Weighted clusters for a compass–Heisenberg-type model on a 1/4-depleted square lattice, K = (1, 1), J = 0.5

Spins 1/2 with Pauli matrices σ = (X, Y, Z) sit on an infinite square lattice with 1/4 of its sites removed. Its 2D cell has three sites (A1, A2, B), and A2(1,0) is A2 shifted by (1,0) cells. Each cell's four bonds form two symmetry classes:
class 1, K₁ = 1: x-bond A1–A2; y-bond A1–A2(1,0) (making chains)
class 2, K₂ = 1: x-bond A1–B(0,−1); y-bond A2–B (making three-site paths)
H = Σ K σᵞᵢσᵞⱼ + J Σ σᵢ·σⱼ counts each bond once, with J = 0.5. Here γ is the bond's own axis. Bound the ground-state energy per site, e.

Bounds are rounded outwards (lower ones down, upper ones up), and a tiny safety margin can shift even round values. Unless stated otherwise, gaps and percentages come from the printed numbers.

Let k₁, k₂ be the means of ⟨σᵞσᵞ⟩ over each class and c₁, c₂ those of ⟨σ·σ⟩ over each class. Then e = (2/3)k₁ + (2/3)k₂ + (1/3)c₁ + (1/3)c₂. A symmetry that permutes the bonds' axes permutes X, Y and Z with them, by a rotation that includes time reversal if the permutation is odd. One bond is diagonal in Bell states, with levels −2.5, −0.5, 1.5, 1.5. Term by term, e ≥ −(4/3) × 2.5 > −3.3334.

Any state bounds e from above. These repeat a unit along the given cell vectors, perhaps with commuting or disjoint gates on top, so that interval arithmetic can evaluate them on the infinite lattice.
optimized unit | repeated by | e ≤
six unentangled spins | (1,2) (1,0) | −1.3499
six spins with 8 commuting gates exp(−iθSᶻSᶻ), one a bond, in local axes | (1,2) (1,0) | −1.7072
one 12-site cluster | (2,0) (1,2) | −1.6821
one 13-site and one 11-site cluster joined by six 4-site gates | (2,2) (2,−2) | −1.7498

For Anderson's cluster bound, spread one cell's total couplings, 2 for k₁, 2 for k₂, 1 for c₁ and 1 for c₂, over the matching terms in a cluster, to make an operator W. Averaged over its symmetry copies, ⟨W⟩ = 3e in the ground state, so e ≥ λ/3 for its lowest eigenvalue λ. The weights can be tuned, and other terms added with weights that cancel over equivalent places, since neither changes that average. These are five of 46 clusters tried with tuned weights, each the best trade-off of bound and simplicity in its size range, except V, picked as a weaker contrast:
I, A1 with its three neighbours and one further site: A1, A2, A2(1,0), B(0,−1), A2(0,−1)
II, B with its two neighbours and four further sites: B, A2, A1(0,1), A1(−1,0), A2(0,1), A1, A2(1,1)
III, A1 with its three neighbours and five further sites: A1, A2, A2(1,0), B(0,−1), B, B(1,0), A1(−1,0), A1(1,0), A2(0,−1)
IV, a class-1 bond with its four neighbours and five further sites: A1, A2, B(0,−1), B, A1(−1,0), A2(1,0), B(−1,−1), B(1,0), A1(0,1), A2(0,−1), A1(1,0)
V, B with its two neighbours and eight further sites: B, A2, A1(0,1), A1(−1,0), A2(0,1), A1, A2(1,1), A2(−1,0), A1(−1,1), B(0,−1), B(1,1)

The table has certified lower bounds on e, with the number of free weights in brackets. The gap is from a row's best bound to the best trial state's energy, relative to that energy's magnitude, 1.7498.
cluster | sites | bonds by class | equal weights | tuned weights | added pair terms | added four-site terms | gap | seconds
I | 5 | 2+2 | −2.0992 | −1.9641 (4) | −1.9627 (9) | none free | 12% | 0.1
II | 7 | 4+2 | −1.9148 | −1.9055 (2) | −1.9053 (6) | none free | 8.9% | 0.2
III | 9 | 4+4 | −1.9791 | −1.8729 (12) | −1.8439 (59) | not run | 5.4% | 4
IV | 11 | 4+6 | −1.9956 | −1.8545 (16) | −1.8257 (106) | not run | 4.3% | 27
V | 11 | 6+4 | −2.1768 | −1.8779 (6) | −1.8383 (28) | not run | 5.1% | 6
On IV, tuned weights close 57% of the gap from −1.9956 and added pair terms 12%.

Number the sites of III from 1 to 9. Each row's terms share its weight evenly.
for | terms | equal weight | mean in a ground state of that W | tuned weight
k₁ | 1–2 | 0.5 | −0.393 | 0.5
k₁ | 1–3 | 0.5 | −0.619 | 1.21
k₁ | 2–7 | 0.5 | −0.827 | 0.03
k₁ | 3–8 | 0.5 | −0.576 | 0.26
k₂ | 1–4 | 0.5 | −0.466 | 1.33
k₂ | 2–5 | 0.5 | −0.827 | 0.16
k₂ | 3–6 | 0.5 | −0.776 | −0.14
k₂ | 4–9 | 0.5 | −0.868 | 0.65
c₁ | 1–2 | 0.25 | −1.360 | 0.43
c₁ | 1–3 | 0.25 | −1.137 | 0.3
c₁ | 2–7 | 0.25 | −1.631 | 0.16
c₁ | 3–8 | 0.25 | −1.897 | 0.11
c₂ | 1–4 | 0.25 | −1.294 | 0.4
c₂ | 2–5 | 0.25 | −1.631 | 0.18
c₂ | 3–6 | 0.25 | −1.639 | 0.29
c₂ | 4–9 | 0.25 | −2.458 | 0.13
Equal weights let c₂ be −2.458 on 4–9 but −1.294 on the equivalent 1–4. Tuning gives these two terms the weights 0.13 and 0.40, and both means become −1.762 in a mixture of the tuned W's lowest states. With these rounded weights, interval Cholesky factorization proves W ≥ −5.6188, so e ≥ −1.8730. The table's −1.8729 comes from a separate certificate, with the weights tuned to seven decimals.

That optimum still tells apart operators that the lattice makes equivalent. Added terms equalize the sets (a), (b) and (c) in turn, each the best of up to four tried, using six of the 47 further free weights.
set | added terms | mean just before its turn | weight
(a) | Y₁Y₆ | 0.404 | −0.11
(a) | X₂X₄ | 0.437 | −0.16
(a) | Y₅Y₇ | 0.560 | 0.27
(b) | X₁X₅ | 0.390 | −0.12
(b) | Y₃Y₄ | 0.396 | −0.07
(b) | X₆X₈ | 0.537 | 0.19
(c) | X₁X₆ | 0.333 | −0.07
(c) | Y₂Y₄ | 0.350 | −0.02
(c) | X₅X₇ | 0.438 | 0.09
The 16 earlier weights are now 0.31, 1.05, 0.22, 0.42, 1.26, 0.43, −0.34, 0.65, 0.5, 0.29, 0.16, 0.05, 0.39, 0.14, 0.32, 0.15. With this rounding, W ≥ −5.5772, so e ≥ −1.8591, a gain of 0.0139. With unrounded weights, the three steps bring 56%, 32% and 12% of the gain. The table's −1.8439 comes from a separate certificate, with all 59 free weights tuned to seven decimals.

The best lower bound is the table's entry for IV with added pair terms, whose certificate isn't printed. So −1.8257 ≤ e ≤ −1.7498, which is 0.3999 to 0.4758 below the unentangled state's −1.3499. Diagonalizing 12 sites with periods (2,0) (1,2) gives an uncertified −1.8231.
uncertified mean | optimum of cluster IV | best trial state | difference × coefficient in e
k₁ | −0.5453 | −0.5303 | 0.0100
k₂ | −0.6517 | −0.6352 | 0.0110
c₁ | −1.3572 | −1.3014 | 0.0186
c₂ | −1.7258 | −1.6172 | 0.0362
The last column adds up to 0.0758, which differs from cluster IV's gap of 0.0759 owing to rounding.

Retuning cluster IV, without added terms, at other values of J gives these bounds, beside its uncertified means:
J | e ≥ | k₁ | k₂ | c₁ | c₂
−0.1 | −0.8706 | −0.59 | −0.67 | 0.17 | 0.26
0.1 | −1.0393 | −0.60 | −0.67 | −1.35 | −1.57
0.3 | −1.4412 | −0.58 | −0.66 | −1.38 | −1.69
0.7 | −2.2726 | −0.55 | −0.66 | −1.40 | −1.75
0.9 | −2.6933 | −0.54 | −0.65 | −1.40 | −1.76
1.3 | −3.5392 | −0.53 | −0.65 | −1.40 | −1.78
Used as a trial state at another J, the original ground state has energy e + ((2/3)c₁ + (2/3)c₂)(J − 0.5), which can't be below that row's bound. Since e ≤ −1.7498, J = 1.3 gives (2/3)c₁ + (2/3)c₂ ≥ (−3.5392 + 1.7498)/0.8 ≥ −2.237 and J = 0.1 gives (2/3)c₁ + (2/3)c₂ ≤ (−1.0393 + 1.7498)/(−0.4) ≤ −1.776.